Kerr modes with frequency doubling on an infinite decorated chain of three sites per cell

The a are boson annihilation operators, with no limit on the numbers n = a†a. H is the sum of h over all shifts of the site numbers by multiples of 3. Enclose the ground-state energy per cell, e₀, for
  (a) h = −8a₁†a₁ + 2a₂†a₂ − 8a₃†a₃ + 3a₁†²a₁² + 3a₂†²a₂² + 3a₃†²a₃² − (12a₁² + 2a₃² + a₂†²a₁ + a₄†²a₁ + 4a₃†²a₂ + h.c.)
  (b) h = 4a₁†a₁ − 8a₂†a₂ − 8a₃†a₃ + 3a₁†²a₁² + 2a₂†²a₂² + 2a₃†²a₃² − (3a₂² + 8a₃² + 3a₂†²a₁ + 6a₄†²a₁ + 3a₃†²a₂ + h.c.)
  (c) h = −4a₁†a₁ + 2a₂†a₂ − 4a₃†a₃ + a₁†²a₁² + 2a₂†²a₂² + 2a₃†²a₃² − (6a₂² + 6a₃² + 3a₂†²a₁ + 2a₄†²a₁ + 3a₃†²a₂ + h.c.)
  (d) h = a₁†a₁ + 6a₂†a₂ + a₃†a₃ + 3a₁†²a₁² + 2a₂†²a₂² + 2a₃†²a₃² − (8a₁² + 8a₂² + 12a₃² + 2a₂†²a₁ + 4a₄†²a₁ + 4a₃†²a₂ + h.c.)

(a) With |A|² = A†A, put each term that changes the n's into a square:
  |a₁ − a₂²|² = a₁†a₁ + a₂†²a₂² − (a₂†²a₁ + h.c.)
  (1/2)|2a₁ − a₄²|² = 2a₁†a₁ + (1/2)a₄†²a₄² − (a₄†²a₁ + h.c.)
  (4/3)|3a₂ − a₃²|² = 12a₂†a₂ + (4/3)a₃†²a₃² − (4a₃†²a₂ + h.c.)
  (12/7)|−7 + a₁²|² = 84 + (12/7)a₁†²a₁² − (12a₁² + h.c.)
  (2/3)|−3 + a₃²|² = 6 + (2/3)a₃†²a₃² − (2a₃² + h.c.)
Since a†²a² = n(n − 1), what is left, up to shifts, is −90 and a function of each whole number n:
  (11/14)n₁(n₁ − 1) − 11n₁ ≥ −44, at n₁ = 7
  2n₂(n₂ − 1) − 10n₂ ≥ −18, at n₂ = 3
  n₃(n₃ − 1) − 8n₃ ≥ −20, at n₃ = 4
The squares are nonnegative, so adding all this gives e₀ ≥ −172.

For an upper bound, take coherent states with α = (2.5, 1.5, 2) in every cell, which replace each a and a† by its α. Then ⟨h⟩ = −8·6.25 + 2·2.25 − 8·4 + 3·39.0625 + 3·5.0625 + 3·16 − 24·6.25 − 4·4 − 2·5.625 − 2·15.625 − 8·6 = −153.625.

Hence −172 ≤ e₀ ≤ −153.625, a gap of 12% of the trial energy's depth below the vacuum (at 0).

(b) Take
  |3a₁ − a₂²|² = 9a₁†a₁ + a₂†²a₂² − (3a₂†²a₁ + h.c.)
  2|3a₁ − a₄²|² = 18a₁†a₁ + 2a₄†²a₄² − (6a₄†²a₁ + h.c.)
  |3a₂ − a₃²|² = 9a₂†a₂ + a₃†²a₃² − (3a₃†²a₂ + h.c.)
  (3/11)|−11 + a₂²|² = 33 + (3/11)a₂†²a₂² − (3a₂² + h.c.)
  (2/3)|−12 + a₃²|² = 96 + (2/3)a₃†²a₃² − (8a₃² + h.c.)
What is left, up to shifts, is −129 and
  n₁(n₁ − 1) − 23n₁ ≥ −144, at n₁ = 12
  (8/11)n₂(n₂ − 1) − 17n₂ ≥ −108, at n₂ = 12
  (1/3)n₃(n₃ − 1) − 8n₃ ≥ −52, at n₃ = 12
So e₀ ≥ −433.

For an upper bound, take coherent states with α = (3.4, 3.4, 3.4) in every cell. Then ⟨h⟩ = 4·11.56 − 8·11.56 − 8·11.56 + 3·133.6336 + 2·133.6336 + 2·133.6336 − 6·11.56 − 16·11.56 − 6·39.304 − 12·39.304 − 6·39.304 = −400.9008.

Hence −433 ≤ e₀ ≤ −400.9008, a gap of 8.0% of the trial energy's depth below the vacuum (at 0).

(c) Take
  |3a₁ − a₂²|² = 9a₁†a₁ + a₂†²a₂² − (3a₂†²a₁ + h.c.)
  (1/2)|4a₁ − a₄²|² = 8a₁†a₁ + (1/2)a₄†²a₄² − (2a₄†²a₁ + h.c.)
  |3a₂ − a₃²|² = 9a₂†a₂ + a₃†²a₃² − (3a₃†²a₂ + h.c.)
  (3/5)|−10 + a₂²|² = 60 + (3/5)a₂†²a₂² − (6a₂² + h.c.)
  (3/4)|−8 + a₃²|² = 48 + (3/4)a₃†²a₃² − (6a₃² + h.c.)
What is left, up to shifts, is −108 and
  (1/2)n₁(n₁ − 1) − 21n₁ ≥ −231, at n₁ = 21
  (2/5)n₂(n₂ − 1) − 7n₂ ≥ −171/5, at n₂ = 9
  (1/4)n₃(n₃ − 1) − 4n₃ ≥ −18, at n₃ = 8
So e₀ ≥ −1956/5 = −391.2.

For an upper bound, take coherent states with α = (4.5, 3.5, 3) in every cell. Then ⟨h⟩ = −4·20.25 + 2·12.25 − 4·9 + 410.0625 + 2·150.0625 + 2·81 − 12·12.25 − 12·9 − 6·55.125 − 4·91.125 − 6·31.5 = −359.5625.

Hence −391.2 ≤ e₀ ≤ −359.5625, a gap of 8.8% of the trial energy's depth below the vacuum (at 0).

(d) Take
  (2/3)|3a₁ − a₂²|² = 6a₁†a₁ + (2/3)a₂†²a₂² − (2a₂†²a₁ + h.c.)
  (4/3)|3a₁ − a₄²|² = 12a₁†a₁ + (4/3)a₄†²a₄² − (4a₄†²a₁ + h.c.)
  |4a₂ − a₃²|² = 16a₂†a₂ + a₃†²a₃² − (4a₃†²a₂ + h.c.)
  (4/5)|−10 + a₁²|² = 80 + (4/5)a₁†²a₁² − (8a₁² + h.c.)
  (4/5)|−10 + a₂²|² = 80 + (4/5)a₂†²a₂² − (8a₂² + h.c.)
  |−12 + a₃²|² = 144 + a₃†²a₃² − (12a₃² + h.c.)
What is left, up to shifts, is −304 and
  (13/15)n₁(n₁ − 1) − 17n₁ ≥ −92, at n₁ = 10
  (8/15)n₂(n₂ − 1) − 10n₂ ≥ −52, at n₂ = 10
  n₃ ≥ 0, at n₃ = 0
So e₀ ≥ −448.

For an upper bound, take coherent states with α = (3, 3, 3.5) in every cell. Then ⟨h⟩ = 9 + 6·9 + 12.25 + 3·81 + 2·81 + 2·150.0625 − 16·9 − 16·9 − 24·12.25 − 4·27 − 8·27 − 8·36.75 = −419.625.

Hence −448 ≤ e₀ ≤ −419.625, a gap of 6.8% of the trial energy's depth below the vacuum (at 0).